Relaxation rate of a birth–death process with stimulated and spontaneous emission

A count n = 0, 1, 2, … rises by one at rate b(n) = 3(n + 1) (stimulated and spontaneous emission) and falls by one at rate d(n) = 3n + 0.2n(n − 1)(n − 2) (decay + three-body loss). Bound the generator's gap Δ, with no cut-off on n.

Bounds are rounded outwards (lower ones down, upper ones up), and the constant B in Hardy's inequality is rounded up. Percentages come from the printed bounds.

For any observable f, the differences f(n+1) − f(n) decay under a tridiagonal matrix whose row n is −d(n), a(n) = b(n) + d(n+1), −b(n+1). Constants drop out, so its lowest level is Δ. A positive trial vector with successive ratios v(n) gives Chen's Barta-type bound Δ ≥ inf κ(n), κ = a(n) − d(n)/v(n−1) − b(n+1)v(n).
With v = 1, κ = 0.6n² − 0.6n, and runs 0, 0, 1.2, 3.6, 7.2, 12, …. Its least value is at n = 0, and gives no bound.

From π(n+1)/π(n) = b(n)/d(n+1), the equilibrium π runs 0.1969, 0.1969, 0.1969, 0.1737, 0.1241, 0.0689, 0.0295, 0.0098, 0.0026, …, with median 2. Hardy's inequality gives Δ ≥ 1/(4B), where B is the largest product of a tail's probability and the resistance Σ1/(πb) between it and the median. From the unrounded π, the largest on each side are 0.197 × 2.54 for n ≤ 0 and 0.236 × 1.04 for n ≥ 4. So Δ ≥ 1/(4 × 0.501) ≥ 0.499.

To force κ ≥ x, take p(n) = b(n+1)v(n) from the pivots p(n) = a(n) − x − b(n)d(n)/p(n−1):
n | b | d | a | p at x = 2.11, rounded down | at 2.12, up
0 | 3 | 0 | 6 | 3.89 | 3.88
1 | 6 | 3 | 12 | 5.26 | 5.25
2 | 9 | 6 | 19.2 | 6.82 | 6.8
3 | 12 | 10.2 | 28.8 | 8.74 | 8.68
4 | 15 | 16.8 | 42 | 11 | 10.9
5 | 18 | 27 | 60 | 13.7 | 13.3
6 | 21 | 42 | 84 | 17.5 | 15.6
7 | 24 | 63 | 115.2 | 26.6 | 16.2
8 | 27 | 91.2 | 154.8 | 60.1 | 0.68
9 | 30 | 127.8 | 204 | – | −5436
As p(8) ≥ b(9), continue with v = 1. Then κ(9 + j) − 2.11 ≥ 0.6j² + 10.2j + 41.09 ≥ 0, so Δ ≥ 2.11. The pivot −5436 shows that a finite block has a level at or below 2.12, so Δ ≤ 2.12.

The same two tests, with x optimized:
pivots kept | tail v | Δ ≥ | Δ ≤ | width over the best upper bound | seconds
2 | 1 | none | 3.81 | – | 0.04
3 | 1 | 0.559 | 2.90 | 111% | 0.04
5 | 1 | 1.88 | 2.25 | 17% | 0.04
6 | 1 | 2.064 | 2.158 | 4.4% | 0.04
8 | 1 | 2.1128 | 2.1169 | 0.19% | 0.04
9 | 1 | 2.11421 | 2.11486 | 0.031% | 0.04
11 | 1 | 2.11442 | 2.11444 | <0.001% | 0.04

So 2.11442 ≤ Δ ≤ 2.11444, a width of under 0.001% of the upper bound. Hardy reaches 24% of that bound. The test function n has ⟨b⟩/Var n ≈ 9.68/3.07, about 1.49 times that bound (uncertified).